Free energy of the Potts lattice gas on the close-packed triangular bilayer

The infinite close-packed triangular bilayer has sites A and B in each cell (x,y). The bonds are A–A(1,0), A–A(0,1), A–A(1,−1), A–B, A–B(−1,0), A–B(0,−1), B–B(1,0), B–B(0,1), B–B(1,−1) and their translates, where a bare letter means cell 0. Each site is empty (0, with n = 0) or holds a particle a, b or c (n = 1). sᵢⱼ is 1 for two particles of the same species and otherwise 0. The Boltzmann weight has a factor (5/4)^sᵢⱼ for each bond and 5^nᵢ for each site. Z sums these weights on a box of N sites with free boundaries. Bound p = lim (ln Z)/N, which is −βf per site.

Bounds are rounded outwards (lower ones down, upper ones up). Gaps and percentages come from the printed numbers.

Give the states 0, a, b, c independent probabilities (1/28, 9/28, 9/28, 9/28) on every site. By Gibbs–Bogoliubov, p is at least any state's entropy plus its mean log weight, here 1.2135 + 1.3948 ln(5/4) + (27/28) ln 5, so p ≥ 3.0766.

Order the sites by y, then x, then letter, and write the weight as a product of one factor W per site, which depends on that site and on a few earlier ones, its shield. Summing over the last site turns its W into a number R(shield), and so on backwards, so each site multiplies Z by between min R and max R. Moving a positive factor from some sites in one W to their translates in another leaves p unchanged, and can make R more even. Each site is numbered 0, and its shield 1, 2, … is the first k of its list, but always includes those before the semicolon, with which it interacts.
A: B(−1,0), A(−1,0), A(1,−1), B(0,−1), A(0,−1); B(1,−1), A(2,−1)
B: A, B(−1,0), B(1,−1), B(0,−1); B(2,−1), A(2,−1), A(1,−1)
Shield states are listed up to permuting the species.

With nothing moved, only the sites that interact with site 0 matter.
A: W = (5/4)^(s₀₁ + s₀₂ + s₀₃ + s₀₄ + s₀₅) · 5^n₀. The 187 sums run from R(00000) = 1 + 3×5.00 = 16.00 to R(aaaaa) = 1 + 15.26 + 2×5.00 = 26.26.
B: W = (5/4)^(s₀₁ + s₀₂ + s₀₃ + s₀₄) · 5^n₀. The 51 sums run from R(0000) = 1 + 3×5 = 16 to R(aaaa) = 1 + 3125/256 + 2×5 = 5941/256.
Hence, rounding outwards, 16.00 × 16 ≤ e^(2p) ≤ 26.26 × 5941/256, and 2.772 ≤ p ≤ 3.207.

At k = 4, move factors from 1 of A to 0 of B; 4 of A to 0 of B; 1 of B to 0 of A; 2 of B to 0 of B; 3 of B to 0 of B and 4 of B to 0 of B.
A: W = (5/4)^(s₀₁ + s₀₂ + s₀₃ + s₀₄ + s₀₅) · 5^n₀ · (11/12)^(n₁ + n₄) · (11/10)^n₀. The 187 sums run from R(a00b0) = 0.84 + 2×5.78 + 4.62 = 17.02 to R(aaaaa) = 0.840 + 14.104 + 2×4.622 ≈ 24.19.
B: W = (5/4)^(s₀₁ + s₀₂ + s₀₃ + s₀₄) · 5^n₀ · (12/11)^(2n₀) · (10/11)^(−3n₀ + n₁ + n₂ + n₃ + n₄). The 51 sums run from R(aabc) = 0.683 + 8.452 + 2×6.762 ≈ 22.66 to R(0000) = 1 + 3×7.92 = 24.76.
Hence, rounding outwards, 17.01 × 22.65 ≤ e^(2p) ≤ 24.19 × 24.76, and 2.976 ≤ p ≤ 3.198.

Next, arbitrary moved factors are optimized for each side separately, the lower one by a local search. The upper bound is then the Markov entropy decomposition, which replaces the entropy per site by that of a site given its shield. Gaps are relative to Δ = p − 2.7817, the gain over uniformly random states, which is 0.325 at the midpoint of the best bounds.
k | shield states | p ≥ | p ≤ | gap/Δ | time
4 | 238 | 3.085 | 3.132 | 14% | 0.3 s
5 | 374 | 3.088 | 3.131 | 13% | 0.4 s
6 | 1,430 | 3.097 | 3.121 | 7.4% | 1 s
7 | 5,590 | 3.1026 | 3.1104 | 2.4% | 14 s

Adding A(2,−1) for A and A(1,−1) for B at k = 7 divides the gap by 3.1, while adding B(2,−1) for B at k = 5 removes 8.5% of it. The Bethe approximation, 3.1005, lies 0.65% of Δ below the best lower bound. At k = 5, the upper bound is 3.207 with nothing moved, 3.192 with one-site factors, 3.133 with pairs and 3.131 with triples, as with all factors.

The local distribution that attains the k = 7 upper bound has, uncertified, ⟨sᵢⱼ⟩ = 0.397 and ⟨nᵢ⟩ = 0.969, against 0.310 and 0.964 in the product state.